Proving the ground-state spin of a six-site cluster with eight bonds as a site energy varies

The six sites have one orbital each, and the eight bonds are 1–2–3–4–5, 1–4, 1–6, 2–5 and 3–5. The Hamiltonian is H = −t Σ hᵢⱼ + U Σ nᵢ↑nᵢ↓, where hᵢⱼ = Σσ (c†ᵢσ cⱼσ + h.c.) hops along a bond. Here t = 1 and U = 4, so energies are in units of t.

Let H(λ) be this Hamiltonian with the energy of sites 3 and 5 raised by λ. E(S) is the finite model's lowest energy with four electrons and total spin S. Which spin is lowest at each point of 2 ≤ λ ≤ 5?

Lower bounds are rounded down, intervals where the spin is proved are rounded inwards, and those that contain a crossing outwards. Percentages come from the printed intervals.

Values on a grid prove nothing in between, but each E is a minimum of functions linear in λ, and so is concave. It therefore lies above the chord through any two lower bounds, between their points, and below the straight line ⟨H(λ)⟩ of any one trial state, whose slope is that state's occupation of the shifted sites. The lower bounds below come from verified Cholesky factorizations (the numbers of multiplets are 105 for S = 0 and 105 for S = 1; 0.06 s in all), and the lines from the lowest state at each point, rounded upwards.

λ | E(0) ≥ | line above E(0) | E(1) ≥ | line above E(1) | other spins ≥
2 | −3.8137 | −5.4107 + 0.7986λ | −3.5400 | −4.8243 + 0.6423λ | −1.8952
3.5 | −2.8765 | −4.5014 + 0.4643λ | −2.8454 | −3.9637 + 0.3196λ | −1.2565
3.75 | −2.7662 | −4.3372 + 0.419λ | −2.7698 | −3.8411 + 0.2858λ | −1.1810
4 | −2.6667 | −4.1772 + 0.3777λ | −2.7022 | −3.7273 + 0.2564λ | −1.1125
5 | −2.3575 | −3.6088 + 0.2503λ | −2.4918 | −3.3521 + 0.1721λ | −0.8952

The lines above E(0) from λ = 2 and 3.5 meet at λ ≈ 2.720, at a height of −3.2385. The nearest rival chord, under E(1), is at −3.2066 there and clears both ends too, so S = 0 on that whole interval. Between λ = 3.5 and 3.75, the chord under E(1) minus the line −4.5014 + 0.4643λ above E(0) goes from 0.03095 to −0.009525, which gives S = 0 from 3.5 up to 3.691. Between λ = 3.75 and 3.5, the chord under E(0) minus the line −3.8411 + 0.2858λ above E(1) goes from 0.00315 to −0.0357, which gives S = 1 from 3.75 down to 3.730. The points were chosen one at a time, each near the middle of a long stretch that was still open. Using every interval's chords and the lines from its two ends, they decide this much:

point added | proved | share of the range left open
2 and 5 | S = 0 on (2, 2.6); S = 1 on (4.58, 5) | 66%
4 | S = 0 on (2, 2.72); S = 1 on (3.89, 5) | 39%
3.5 | S = 0 on (2, 3.67); S = 1 on (3.79, 5) | 4.0%
3.75 | S = 0 on (2, 3.716); S = 1 on (3.73, 5) | 0.47%

The singlet and the triplet cross somewhere in 3.716 ≤ λ ≤ 3.730. At λ = 3.75 their lines' slopes are 0.419 and 0.2858, so raising λ favours the triplet.